Raising a lower bound a few operators at a time: two Zn–H σ bonds of ZnClH₃²⁻

ZnClH₃²⁻, tetrahedral at the metal. Bond lengths in Å: Zn–H3, Zn–H4 1.58. We keep 4 electrons in 4 localized RHF/def2-SVP orbitals, and freeze the other 48. Filled in the mean field: 1 = σ(Zn–H3), 2 = σ(Zn–H4). Empty: 3 = σ*(Zn–H3), 4 = σ*(Zn–H4).

Let a_p and b_p remove an up and a down electron from orbital p, and E_pq = a_p†a_q + b_p†b_q. Then H = Σ h_pq E_pq + ½ Σ (pq|rs) (E_pq E_rs − δ_qr E_ps) is defined by these rounded integrals, with h_pq = h_qp and (pq|rs) = (qp|rs) = (rs|pq). Any others are set to zero. That can drop small repulsion integrals. With that and the rounding, this H is only a model of the active space. Energies are in millihartree.
h11 = −951, h22 = −951, h33 = −287, h44 = −287, h12 = −46, h13 = 88, h14 = −36, h23 = −36, h24 = 88, h34 = −87
(11|11) = 529, (11|22) = 212, (11|33) = 466, (11|44) = 243, (22|22) = 529, (22|33) = 243, (22|44) = 466, (33|33) = 457, (33|44) = 273, (44|44) = 457
(12|12) = 2, (13|13) = 105, (14|14) = 10, (23|23) = 10, (24|24) = 105, (34|34) = 17
(11|13) = −121, (11|14) = −8, (11|23) = 25, (11|24) = 18, (11|34) = 19, (22|13) = 18, (22|14) = 25, (22|23) = −8, (22|24) = −121, (22|34) = 19, (33|12) = 2, (33|13) = −100, (33|14) = −3, (33|23) = 19, (33|24) = 18, (33|34) = 13, (44|12) = 2, (44|13) = 18, (44|14) = 19, (44|23) = −3, (44|24) = −100, (44|34) = 13
(12|13) = 5, (12|14) = 4, (12|23) = 4, (12|24) = 5, (12|34) = 4, (13|14) = 8, (13|23) = −4, (13|34) = −5, (14|23) = 4, (14|24) = −4, (14|34) = 9, (23|24) = 8, (23|34) = 9, (24|34) = −5

E₀ is the lowest energy of this finite-basis H for N↑ = 2 up and N↓ = 2 down electrons. Write u_p = a_p†a_p and d_p = b_p†b_p for the occupations. ⟨H⟩ is linear in the moments, the expectation values of normal-ordered products, which make up the reduced density matrices (RDMs). As H is real, we can take the state to be real, so that a product and its adjoint have the same moment. We also average every state over exchanging up and down, so that ⟨d1⟩ = ⟨u1⟩ and so on. Minimizing ⟨H⟩ over all values of the moments that meet a chosen set of necessary conditions is a semidefinite program, and gives a lower bound (the variational 2-RDM method, or bootstrap).

The N-representability conditions that we impose are:
- Sum rules: ⟨(N↑ − 2)X⟩ = ⟨(N↓ − 2)X⟩ = 0, where X is 1, a_p†a_q or b_p†b_q.
- Box bounds: a product of occupations has a moment between 0 and 1, and any other moment is within ±0.5.
- ⟨A†A⟩ ≥ 0 for each single operator A that is a product of one or two creators or annihilators.
- The square O†O has ⟨O†O⟩ ≥ 0 for every real combination O of the operators in a chosen basis, so that their moment matrix ⟨A†B⟩ is positive semidefinite. It has a block for each way of changing N↑ and N↓, up to exchanging them: a†a (with b†b and 1), a†b, aa, ba, a†a†, a†b†, a and a†. Complete blocks give the P (pair), Q (hole pair) and G (particle–hole) conditions.

This H is small enough to diagonalize, so we do that first. To make a trial state, we take the main kets of the exact lowest state, and optimize and round their amplitudes. This trial state, which we don't normalize, gives an upper bound. In its kets, pq creates the singlet pair a_p†b_q† + a_q†b_p†, and pp creates a_p†b_p†.
ψ = 1000|11 22⟩ − 77|11 44⟩ − 77|22 33⟩ − 7|11 34⟩ − 7|22 34⟩ + 6|33 44⟩ − 5|11 33⟩ − 5|12 33⟩ − 5|12 44⟩ − 5|22 44⟩ + 3|11 24⟩ + 3|13 22⟩ − 3|14 23⟩
Its energy is U ≈ −1918.691, and its correlation energy, counted from its first ket, is 16.7. The orbitals hold 1.99, 1.99, 0.01 and 0.01 electrons. By the gap we mean U minus the lower bound, and by a gain or loss a rise or fall of the lower bound. We also solve with complete blocks beforehand, and use that bound and E₀ to judge our progress and decide when to stop.

We start with the operators that act only within orbitals {1, 3}:
Block a†a: 1, u1, a1†a3, a3†a1, u3, d1, b1†b3, b3†b1, d3
Block a†b: a1†b1, a1†b3, a3†b1, a3†b3
Block aa: a3a1
Block ba: b1a1, b3a1, b1a3, b3a3
Block a†a†: a1†a3†
Block a†b†: a1†b1†, a1†b3†, a3†b1†, a3†b3†
Block a: a1, a3
Block a†: a1†, a3†
The bound is then −3532.

At each step we look for single operators or small groups that would rule out the current minimizer, and shortlist them, mainly by cheap estimates that use ψ. We try each candidate by solving again, and keep the one that raises the bound most per operator. Those that we show or work through are picked afterwards: the winner, and a sample that favours large gains and violations. Choices are made before rounding, and ties or very near ties are broken arbitrarily. Gains, losses and computed bounds follow from the rounded gaps, so a very small gain or loss shows as zero. Moments, matrix entries, weights and other diagnostics are each rounded from unrounded values, so they can disagree in the last digits, or show as zero when small. Numbers are computed in floating point unless they are called proved. Proved bounds are rounded outwards, and the windows between them come from the printed numbers, as do percentages. By the minimizer we mean the optimal moments, taken near their analytic centre if they aren't unique.

In tables, O combines the new operators, and perhaps some already in the basis, so that its square has a negative average at the minimizer.

Steps 1 to 16, showing only what we keep:
step | gap | add | O | ⟨O†O⟩ | in ψ | gain
1 | 1613 | a2†a4 | a1†a3 − a2†a4 | −1.0 | 0.01 | 498
2 | 1115 | a3†a4 | a2†a4 + a3†a4 | −1.0 | 0.01 | 178
3 | 937 | b1†b4 | a2†a4 − b1†b4 | −1.0 | 0.01 | 157
4 | 780 | b2†b3 | a2†a4 + b2†b3 | −1.0 | 0.01 | 150
5 | 630 | b2†b4 | a3†a4 − b2†b4 | −1.0 | 0.01 | 187
6 | 443 | a4†a2 | b2†b3 + b2†b4 + 0.7 a4†a2 | −0.91 | 0.38 | 114
7 | 329 | u2 | u2 + 0.9 a1†a3 + 0.9 b1†b4 − 0.6 d1 | −1.6 | 0.17 | 75
8 | 253.8 | b1†b2 | a3†a4 + b1†b2 | −1.0 | 0.01 | 57.7
9 | 196.1 | a4†a3 | a4†a3 + b1†b2 | −1.0 | 0.01 | 54.9
10 | 141.2 | b3†b4 | a4†a3 + b3†b4 | −1.0 | 0.01 | 46.2
11 | 95.0 | a2†a3 | a2†a3 + b1†b2 | −1.0 | 0.01 | 26.1
12 | 68.9 | a4†a1 | b1†b2 + b2†b3 + 0.7 a4†a1 | −0.91 | 0.49 | 25.1
13 | 43.8 | a1†a4 | a1†a4 + b1†b2 | −1.0 | 0.01 | 18.0
14 | 25.78 | a3†a2 | b1†b2 + 0.4 a3†a2 | −0.24 | 0.16 | 17.94
15 | 7.84 | a2†a1 | a2†a1 + b1†b2 | −1.0 | 0.01 | 2.64
16 | 5.20 | a1†a2 | a1†a2 + b1†b2 | −1.0 | 0.01 | 2.07

The dual solution is a certificate: it writes ⟨H⟩ as the bound plus nonnegative terms, such as weighted squares. A term's slack is its value in ψ, so the slacks add up to the gap and show where the bound, or ψ, falls short. In a tight certificate, an operator's square can therefore have a large weight only if the operator nearly annihilates ψ. A certificate's split into squares isn't unique, so squares that we quote in different places can come from different splits.

Step 17. The gap is 3.13. We try 32 candidates, and show 9.
Terms with most slack, taking at most one from each block: the square of b1†b4 + 0.97 b2†b3 + 0.44 u3 − 0.42 d3 + … with weight 79 has 1.1; the square of a2†b2† with weight 54 has 0.32.
The off-diagonal moments that lower the minimizer's energy most, relative to ψ, are ⟨a2†b2†b4a4⟩ = −0.086 (−0.077 in ψ; coefficient 210 in ⟨H⟩, counting every term with this moment), ⟨a1†b1†b3a3⟩ = −0.085 (−0.077 in ψ; coefficient 210 in ⟨H⟩), ⟨a2†b2†b3a3⟩ = −0.08 (0.00 in ψ; coefficient 20 in ⟨H⟩) and ⟨a1†b1†b4a4⟩ = −0.08 (0.00 in ψ; coefficient 20 in ⟨H⟩).
add | O | ⟨O†O⟩ | in ψ | gain
d2 | u1 − u2 + d1 − d2 | −0.0094 | 0.048 | 0.12
a2†b4, a4†b2 | a2†b4 − 0.1 a4†b2 | −0.0072 | 0.00061 | 0.40
a4a2 | a3a1 + a4a2 | −0.0011 | 0.00029 | 0.02
b2a2 | b3a3 + 0.1 b1a1 + 0.1 b2a2 | −0.0061 | 0.010 | 0.75
b2a2, b4a4 | b4a4 + 0.1 b1a1 + 0.1 b2a2 | −0.013 | 0.010 | 1.56
b4a4 | b4a4 + 0.1 b1a1 | −0.0058 | 0.015 | 0.65
a2†b2† | a2†b2† + 0.1 a3†b3† | −0.0062 | 0.015 | 0.63
a2†b2†, a4†b4† | a2†b2† + 0.1 a3†b3† + 0.1 a4†b4† | −0.014 | 0.010 | 1.51
a4†b4† | a1†b1† + 0.1 a3†b3† + 0.1 a4†b4† | −0.0060 | 0.010 | 0.75
We keep b2a2 and b4a4. To see why b4a4 and b2a2 go together, note that b4a4|11 44⟩ = b2a2|11 22⟩. These kets have amplitudes −77 and 1000 in ψ, so they cancel in b4a4 + 0.077 b2a2. Its square averages to 0.000075 in ψ, against 0.0060 for b4a4 alone. The new certificate has b2a2 in the square of b4a4 + 0.73 b3a3 + 0.1 b2a2 + 0.08 b3a1 + …, with weight 129, and its cross terms with b2a2 supply 18 of the coefficient 20 of ⟨a2†b2†b3a3⟩ in ⟨H⟩.

Step 18. The gap is 1.566. We try 43 candidates, and show 7.
(a) The minimizer has ⟨a1†b2†b3a4⟩ = −0.05 (0.00 in ψ; coefficient 16 in ⟨H⟩). For A = a1†b3, B = a3†b1 and C = a4†b2,
⟨A†A⟩ = ⟨u3⟩ − ⟨u1d3⟩ = 0.0065
⟨A†B⟩ = −⟨a1†b1†b3a3⟩ = 0.080, ⟨B†B⟩ = ⟨u1⟩ − ⟨u1d3⟩ = 0.99
⟨A†C⟩ = −⟨a1†b2†b3a4⟩ = 0.053, ⟨B†C⟩ = −⟨a1†b4†b3a2⟩ = 0.00, ⟨C†C⟩ = ⟨u2⟩ − ⟨u2d4⟩ = 0.99
So O = A − 0.1B − 0.05C has ⟨O†O⟩ = −0.0024, against 0.0028 in ψ.
Adding a4†b2 gains 0.339.
(b) The minimizer has ⟨a1†b2†b3a4⟩ = −0.05 (0.00 in ψ; coefficient 16 in ⟨H⟩). For A = a1†b3, B = a2†b4, C = a3†b1 and D = a4†b2,
⟨A†A⟩ = ⟨u3⟩ − ⟨u1d3⟩ = 0.007
⟨A†B⟩ = −⟨a1†b4†b3a2⟩ = 0.0012, ⟨B†B⟩ = ⟨u4⟩ − ⟨u2d4⟩ = 0.006
⟨A†C⟩ = −⟨a1†b1†b3a3⟩ = 0.080, ⟨B†C⟩ = −⟨a1†b2†b3a4⟩ = 0.053, ⟨C†C⟩ = ⟨u1⟩ − ⟨u1d3⟩ = 0.99
⟨A†D⟩ = −⟨a1†b2†b3a4⟩ = 0.053, ⟨B†D⟩ = −⟨a2†b2†b4a4⟩ = 0.081, ⟨C†D⟩ = −⟨a1†b4†b3a2⟩ = 0.00, ⟨D†D⟩ = ⟨u2⟩ − ⟨u2d4⟩ = 0.99
So O = A + B − 0.1C − 0.1D has ⟨O†O⟩ = −0.018, against 0.0008 in ψ.
Adding a2†b4 and a4†b2 gains 0.531, and separately they gain 0.072 and 0.339.
Gains from other candidates: b2†b1 → 0.099; b4†b2 → 0.076; a4a2 → 0.196; b3a4 → 0.044; a2†a4† → 0.196.
We keep a4†b2, which moves an electron from σ(Zn–H4) to σ*(Zn–H4) and flips its spin.

Step 19. The gap is 1.227. We try 50 candidates, and show 9.
Slack in each block or other part of the certificate, leaving out any that rounds to zero: single operators 0.03, a†a 0.88, a†b 0.14, ba 0.17, a†b† 0.01.
Terms with most slack: the square of d1 + 0.88 d3 + 0.8 u3 − 1.55 + … with weight 392 has 0.35; the square of a1†b3 + 0.26 a3†b3 + 0.2 a1†b1 − 0.08 a3†b1 + … with weight 422 has 0.14; the square of b3a3 + 0.92 b4a4 + 0.1 b2a2 + 0.1 b1a1 + … with weight 147 has 0.14.
The minimizer has ⟨a1†a3†a4a2⟩ = −0.0008 (0.0000 in ψ; coefficient 0 in ⟨H⟩) and ⟨u3⟩ = 0.0069 (0.0061 in ψ). For A = a1†a3† and B = a2†a4†,
⟨A†A⟩ = 1 − ⟨u1⟩ − ⟨u3⟩ + ⟨u1u3⟩ = 0.0001
⟨A†B⟩ = ⟨a1†a3†a4a2⟩ = −0.00085, ⟨B†B⟩ = 1 − ⟨u2⟩ − ⟨u4⟩ + ⟨u2u4⟩ = 0.0004
So O = A + 0.9B has ⟨O†O⟩ = −0.0011, against 0.00026 in ψ.
Adding a2†a4† gains 0.051.
Other candidates:
add | O | ⟨O†O⟩ | in ψ | gain
d2 | u2 − d2 − 0.7 b1†b2 + 0.6 a1†a2 + 0.6 a2†a1 | −0.0037 | 0.0062 | 0.266
a2†b4 | a2†b4 + 0.7 a1†b3 − 0.1 a3†b1 − 0.1 a4†b2 | −0.0045 | 0.0023 | 0.192
b2a1 | b3a3 + 0.08 b1a1 + 0.02 b2a2 − 0.01 b2a1 | −0.00012 | 0.00029 | 0.068
b1a2 | b3a3 + 0.08 b1a1 + 0.02 b2a2 − 0.01 b1a2 | −0.00012 | 0.00029 | 0.068
a1†b2†, a2†b2†, a4†b4† | a2†b2† − 0.6 a1†b2† + 0.1 a4†b4† | −0.0070 | 0.00055 | 0.243
a2†b1†, a2†b2†, a4†b4† | a2†b2† − 0.6 a2†b1† + 0.1 a4†b4† | −0.0070 | 0.00055 | 0.243
a2†b2†, a4†b4† | a2†b2† + 0.1 a4†b4† | −0.0024 | 0.00065 | 0.234
a2†b4† | a1†b3† + 0.7 a2†b4† | −0.0022 | 0.00027 | 0.026
We keep d2, which counts the down electrons in σ(Zn–H4). Note that d2|11 22⟩ = u1|11 22⟩. So this ket of ψ is annihilated by d2 − u1. Its square averages to 0.012 in ψ, against 1.0 for d2 alone. The new certificate has d2 in the square of u1 + u3 − 0.43 d2 − 0.82 + …, with weight 632.

Step 20. The gap is 0.961. We try 35 candidates, and show 10.
(a) The minimizer has ⟨a2†b3†b4a3⟩ = −0.0006 (0.0000 in ψ; coefficient 36 in ⟨H⟩) and ⟨u3d3⟩ = 0.0065 (0.0060 in ψ). For A = a3†b3, B = a2†b4 and C = a4†b2,
⟨A†A⟩ = ⟨u3⟩ − ⟨u3d3⟩ = 0.00010
⟨A†B⟩ = −⟨a2†b3†b4a3⟩ = 0.00061, ⟨B†B⟩ = ⟨u4⟩ − ⟨u2d4⟩ = 0.0066
⟨A†C⟩ = −⟨a2†b3†b4a3⟩ = 0.0006, ⟨B†C⟩ = −⟨a2†b2†b4a4⟩ = 0.0794, ⟨C†C⟩ = ⟨u2⟩ − ⟨u2d4⟩ = 0.99
So O = A − 0.9B + 0.07C has ⟨O†O⟩ = −0.00072, against 0.00018 in ψ.
Adding a2†b4 gains 0.035.
(b) The minimizer has ⟨a2†b4†b2a4⟩ = −0.0007 (0.0000 in ψ; coefficient 210 in ⟨H⟩) and ⟨a2†b2†b4a4⟩ = −0.0794 (−0.0765 in ψ; coefficient 210 in ⟨H⟩). For A = a2†a4, B = b2†b4, C = a4†a2 and D = b4†b2,
⟨A†A⟩ = ⟨u4⟩ − ⟨u2u4⟩ = 0.00660
⟨A†B⟩ = ⟨a2†b4†b2a4⟩ = −0.00069, ⟨B†B⟩ = ⟨u4⟩ − ⟨u2u4⟩ = 0.00660
⟨A†C⟩ = 0, ⟨B†C⟩ = ⟨a2†b2†b4a4⟩ = −0.0794, ⟨C†C⟩ = ⟨u2⟩ − ⟨u2u4⟩ = 0.99
⟨A†D⟩ = ⟨a2†b2†b4a4⟩ = −0.0794, ⟨B†D⟩ = 0, ⟨C†D⟩ = ⟨a2†b4†b2a4⟩ = −0.001, ⟨D†D⟩ = ⟨u2⟩ − ⟨u2u4⟩ = 0.99
So O = A + B + 0.08C + 0.08D has ⟨O†O⟩ = −0.00093, against 0.00022 in ψ.
Adding b4†b2 gains 0.085.
Gains from other candidates: a3†b2 → 0.054; a3†b4 → 0.010; a4†b4 → 0.071; b2a1 → 0.060; b3a2 → 0.011; b4a3 → 0.041; b2a4 → 0.069; a4†b2† → 0.041.
We keep b4†b2, which moves an electron from σ(Zn–H4) to σ*(Zn–H4). Note that a2†a4|11 44⟩ = b4†b2|11 22⟩. These kets have amplitudes −77 and 1000 in ψ, so they cancel in a2†a4 + 0.077 b4†b2. Its square averages to 0.000092 in ψ, against 0.0060 for a2†a4 alone.

Step 21. The gap is 0.876. We try 36 candidates.
As a check, we then solve for each operator not yet in block a†a, with these gains: u4 → 0.000; b2†b1 → 0.035; b3†b2 → 0.020; b4†b1 → 0.017; b4†b3 → 0.044; d4 → 0.000.
And for each not yet in block a†b: a1†b2 → 0.013; a1†b4 → 0.004; a2†b1 → 0.001; a2†b2 → 0.003; a2†b3 → 0.003; a2†b4 → 0.044; a3†b2 → 0.055; a3†b4 → 0.007; a4†b1 → 0.042; a4†b3 → 0.000; a4†b4 → 0.065.
And for each not yet in block aa: a2a1 → 0.000; a4a1 → 0.000; a3a2 → 0.003; a4a2 → 0.018; a4a3 → 0.000.
And for each not yet in block ba: b2a1 → 0.066; b4a1 → 0.001; b1a2 → 0.066; b3a2 → 0.010; b4a2 → 0.060; b2a3 → 0.010; b4a3 → 0.037; b1a4 → 0.001; b2a4 → 0.060; b3a4 → 0.037.
And for each not yet in block a†b†: a1†b2† → 0.000; a1†b4† → 0.000; a2†b1† → 0.000; a2†b2† → 0.000; a2†b3† → 0.000; a2†b4† → 0.034; a3†b2† → 0.000; a3†b4† → 0.000; a4†b1† → 0.000; a4†b2† → 0.034; a4†b3† → 0.000; a4†b4† → 0.004.
The best of these is also the best of our candidates. We keep b2a1, which takes a pair from σ(Zn–H3) and σ(Zn–H4).

Step 22. The gap is 0.810. We try 32 candidates, and show 8.
Terms with most slack: the square of b2†b4 − 0.7 a2†a4 − 0.7 d1 − 0.64 a1†a3 + … with weight 87 has 0.25; the square of a1†b3 + 0.22 a1†b1 − 0.08 a3†b1 + … with weight 446 has 0.14; the square of b3a3 + 0.82 b4a4 − 0.13 b3a1 + 0.09 b1a1 + … with weight 232 has 0.10.
The minimizer has ⟨a1†a3†a4a2⟩ = −0.0011 (0.0000 in ψ; coefficient 0 in ⟨H⟩). For A = a1†a3† and B = a2†a4†,
⟨A†A⟩ = 1 − ⟨u1⟩ − ⟨u3⟩ + ⟨u1u3⟩ = 0.0002
⟨A†B⟩ = ⟨a1†a3†a4a2⟩ = −0.0011, ⟨B†B⟩ = 1 − ⟨u2⟩ − ⟨u4⟩ + ⟨u2u4⟩ = 0.0001
So O = A + B has ⟨O†O⟩ = −0.0019, against 0.00029 in ψ.
Adding a2†a4† gains 0.025.
Other candidates:
add | O | ⟨O†O⟩ | in ψ | gain
a2†b4 | a1†b3 + a2†b4 − 0.1 a3†b1 − 0.1 a4†b2 | −0.0047 | 0.00081 | 0.049
a3†b4 | a3†b3 − 0.4 a1†b1 − 0.2 a3†b4 | −0.000049 | 0.00016 | 0.012
a4†b1 | a1†b3 − 0.08 a3†b1 − 0.02 a4†b2 − 0.01 a4†b1 | −0.000095 | 0.00033 | 0.045
a4†b4 | a3†b3 − a4†b4 | −0.0045 | 0.00044 | 0.066
b3a2 | b3a1 + 0.6 b1a3 − 0.2 b3a2 | −0.00012 | 0.00025 | 0.016
b4a2 | b3a1 + b4a2 | −0.0032 | 0.00037 | 0.068
b2a4 | b1a3 + b2a4 | −0.0032 | 0.00037 | 0.068
We keep b4a2, which takes a pair from σ(Zn–H4) and σ*(Zn–H4). Since b4a2 takes an electron from the nearly empty σ*(Zn–H4), it nearly annihilates ψ, and its square averages to only 0.0001 there. The new certificate has b4a2 in the square of b3a3 + 0.6 b1a3 + 0.58 b3a1 + 0.49 b4a2 + 0.08 b1a1 + …, with weight 63, and its cross terms with b4a2 supply 4.8 of the coefficient 16 of ⟨a1†b1†b4a2⟩ in ⟨H⟩.

Step 23. The gap is 0.742. We try 31 candidates, and show 8.
Slack by part: a†a 0.47, a†b 0.14, ba 0.13.
The minimizer has ⟨a3†b4†b3a4⟩ = −0.004 (0.000 in ψ; coefficient 34 in ⟨H⟩). For A = a3†b3 and B = a4†b4,
⟨A†A⟩ = ⟨u3⟩ − ⟨u3d3⟩ = 0.000
⟨A†B⟩ = −⟨a3†b4†b3a4⟩ = 0.0045, ⟨B†B⟩ = ⟨u4⟩ − ⟨u4d4⟩ = 0.000
So O = A − B has ⟨O†O⟩ = −0.0090, against 0.00044 in ψ.
Adding a4†b4 gains 0.080.
Other candidates:
add | O | ⟨O†O⟩ | in ψ | gain
b4†b3 | a3†a4 − a4†a3 + b3†b4 − b4†b3 | −0.0053 | 0.021 | 0.087
a2†b4 | a1†b3 + a2†b4 − 0.1 a3†b1 − 0.1 a4†b2 | −0.0058 | 0.00081 | 0.061
b3a2 | b3a1 + 0.8 b4a2 − 0.2 b3a2 | −0.00017 | 0.00021 | 0.012
a1†a4†, a2†a3†, a2†a4† | a1†a3† + a2†a4† + 0.3 a1†a4† + 0.2 a2†a3† | −0.0015 | 0.00014 | 0.029
a2†a4† | a1†a3† + a2†a4† | −0.00090 | 0.00029 | 0.011
a2†b2† | a1†b1† + 0.4 a2†b2† + 0.08 a3†b3† | −0.00095 | 0.0015 | 0.009
a2†b2†, a4†b4† | a1†b1† + a2†b2† + 0.1 a3†b3† + 0.1 a4†b4† | −0.0076 | 0.0010 | 0.056
We keep b4†b3, which moves an electron from σ*(Zn–H3) to σ*(Zn–H4). Since b4†b3 takes an electron from the nearly empty σ*(Zn–H3), it nearly annihilates ψ, and its square averages to only 0.0060 there. The new certificate has b4†b3 in the square of u1 + 0.9 d3 + 0.17 b4†b3 − 1.31 + …, with weight 378, and its cross terms with b4†b3 supply −168 of the coefficient −348 of ⟨a3†a4⟩ in ⟨H⟩.

Step 24. The gap is 0.655. We try 36 candidates, and show 6.
add | O | ⟨O†O⟩ | in ψ | gain
a2†b4 | a1†b3 + a2†b4 − 0.1 a3†b1 − 0.1 a4†b2 | −0.0075 | 0.00081 | 0.134
b1a2 | b3a3 + 0.08 b1a1 + 0.02 b2a2 − 0.01 b2a1 − 0.01 b1a2 | −0.000092 | 0.00029 | 0.053
b3a2 | b3a1 + 0.6 b4a2 + 0.5 b1a3 − 0.2 b3a2 | −0.00018 | 0.00025 | 0.021
a2†a4† | a1†a3† + a2†a4† | −0.0020 | 0.00029 | 0.020
a2†b2†, a4†b4† | a2†b2† + 0.9 a1†b1† + 0.1 a3†b3† + 0.1 a4†b4† | −0.0063 | 0.0014 | 0.064
a2†b4† | a2†b4† + 0.9 a1†b1† + 0.07 a3†b3† | −0.00068 | 0.00024 | 0.001
We keep a2†b4, which moves an electron from σ*(Zn–H4) to σ(Zn–H4) and flips its spin. Note that a2†b4|11 44⟩ = −a4†b2|11 22⟩. These kets have amplitudes −77 and 1000 in ψ, so they cancel in a2†b4 − 0.077 a4†b2. Its square averages to 0.000083 in ψ, against 0.0060 for a2†b4 alone. The new certificate has a2†b4 in the square of a2†b4 + 0.14 a1†b3 − 0.08 a4†b2 − 0.08 a3†b3 + …, with weight 214, and its cross terms with a2†b4 supply 34 of the coefficient 210 of ⟨a2†b2†b4a4⟩ in ⟨H⟩.

Step 25. The gap is 0.521. We try 39 candidates.
As a check, we then solve for each operator not yet in block a†a, with these gains: u4 → 0.000; b2†b1 → 0.007; b3†b2 → 0.006; b4†b1 → 0.005; d4 → 0.000.
And for each not yet in block a†b: a1†b2 → 0.002; a1†b4 → 0.001; a2†b1 → 0.002; a2†b2 → 0.016; a2†b3 → 0.004; a3†b2 → 0.019; a3†b4 → 0.010; a4†b1 → 0.018; a4†b3 → 0.005; a4†b4 → 0.033.
And for each not yet in block aa: a2a1 → 0.000; a4a1 → 0.000; a3a2 → 0.000; a4a2 → 0.023; a4a3 → 0.000.
And for each not yet in block ba: b4a1 → 0.025; b1a2 → 0.035; b3a2 → 0.017; b2a3 → 0.007; b4a3 → 0.012; b1a4 → 0.020; b2a4 → 0.002; b3a4 → 0.011.
And for each not yet in block a†a†: a1†a2† → 0.000; a1†a4† → 0.000; a2†a3† → 0.000; a2†a4† → 0.023; a3†a4† → 0.000.
And for each not yet in block a†b†: a1†b2† → 0.001; a1†b4† → 0.002; a2†b1† → 0.001; a2†b2† → 0.009; a2†b3† → 0.000; a2†b4† → 0.007; a3†b2† → 0.000; a3†b4† → 0.003; a4†b1† → 0.002; a4†b2† → 0.007; a4†b3† → 0.003; a4†b4† → 0.028.
The best of these is also the best of our candidates. We keep b1a2, which takes a pair from σ(Zn–H3) and σ(Zn–H4). The new certificate has b1a2 in the square of b3a3 + 0.91 b4a4 + 0.09 b1a1 − 0.01 b1a2 + …, with weight 267, and its cross terms with b1a2 supply −5.6 of the coefficient −16 of ⟨a1†b2†b3a3⟩ in ⟨H⟩.

Step 26. The gap is 0.486. We try 38 candidates, and show 8.
Terms with most slack: the square of d3 + 0.74 d1 + 0.49 u1 − 1.21 + … with weight 733 has 0.15; the square of b4a4 + 0.96 b3a3 + 0.12 b4a2 + 0.09 b2a2 + … with weight 252 has 0.05.
add | O | ⟨O†O⟩ | in ψ | gain
a2†b2 | a1†b3 − 0.9 a2†b2 − 0.08 a3†b1 | −0.0013 | 0.00017 | 0.017
a3†b2 | a2†b4 − 0.15 a1†b3 − 0.08 a4†b2 − 0.008 a3†b2 | −0.000051 | 0.00012 | 0.016
a4†b4 | a1†b3 − a4†b4 − 0.1 a3†b1 | −0.0023 | 0.00072 | 0.035
a4a2 | a3a1 + a4a2 | −0.0014 | 0.00029 | 0.029
b4a1, b3a2, b1a4 | b3a1 + 0.9 b4a2 − 0.3 b4a1 − 0.3 b3a2 − 0.1 b1a4 | −0.00050 | 0.00030 | 0.062
b4a1, b1a4 | b4a2 + 0.8 b3a1 + 0.7 b3a3 − 0.2 b4a1 − 0.1 b1a4 + 0.05 b1a1 | −0.00020 | 0.00028 | 0.035
a2†a4† | a1†a3† + a2†a4† | −0.0014 | 0.00029 | 0.029
a2†b2†, a4†b4† | a1†b1† + a2†b2† + 0.1 a3†b3† + 0.1 a4†b4† | −0.0046 | 0.0010 | 0.055
We keep a4†b4, which flips the spin in σ*(Zn–H4). The new certificate has a4†b4 in the square of a2†b4 + 0.88 a4†b4 − 0.64 a1†b3 + 0.04 a3†b1 + …, with weight 33, and its cross terms with a4†b4 supply 35 of the coefficient 36 of ⟨a1†b4†b3a4⟩ in ⟨H⟩.

With 27 operators added, the bound is −1919.142 and the gap is 0.451. We stop here, because little is left to gain in this way.

Gains from completing one block: a†a → 0.006; a†b → 0.116; aa → 0.037; ba → 0.060; a†a† → 0.037; a†b† → 0.175.
Completing every block, which gives all of P, Q and G, would leave a gap of 0.200. Adding the T1 and T2 conditions as well, ⟨O†O + OO†⟩ ≥ 0 for every cubic O, would leave 0.014.

The sum-of-squares certificate for the conditions that we chose, rounded to rational numbers and verified in exact arithmetic, proves E₀ ≥ −1919.142. These are some of its main squares:
weight | operator | slack
1226 | d3 + 0.61 d1 − 0.24 u2 − 0.79 + … | 0.111
797 | u1 + 0.84 u3 − 0.35 b1†b3 − 0.84 + … | 0.054
594 | b2†b4 + 0.18 b2†b3 − 0.18 u2 + 0.16 d2 + … | 0.038
473 | b3a3 + 0.08 b1a1 + 0.07 b4a4 − 0.05 b1a3 + … | 0.038
451 | b4a4 + 0.12 b4a2 + 0.08 b2a2 + 0.07 b3a1 + … | 0.037
419 | b1†b3 + 0.25 b1†b4 + 0.19 a1†a3 + 0.17 u2 + … | 0.041
Note that d1|11 22⟩ = |11 22⟩. So this ket of ψ is annihilated by d1 − 1. Its square averages to 0.006 in ψ, against 1.0 for d1 alone.

With the trial state, we have proved −1919.142 ≤ E₀ ≤ −1918.690, a window of 0.452, or 2.7% of ψ's correlation energy. Our earlier diagonalization gave E₀ ≈ −1918.704, so the lower bound is off by 0.438 and the upper by 0.014.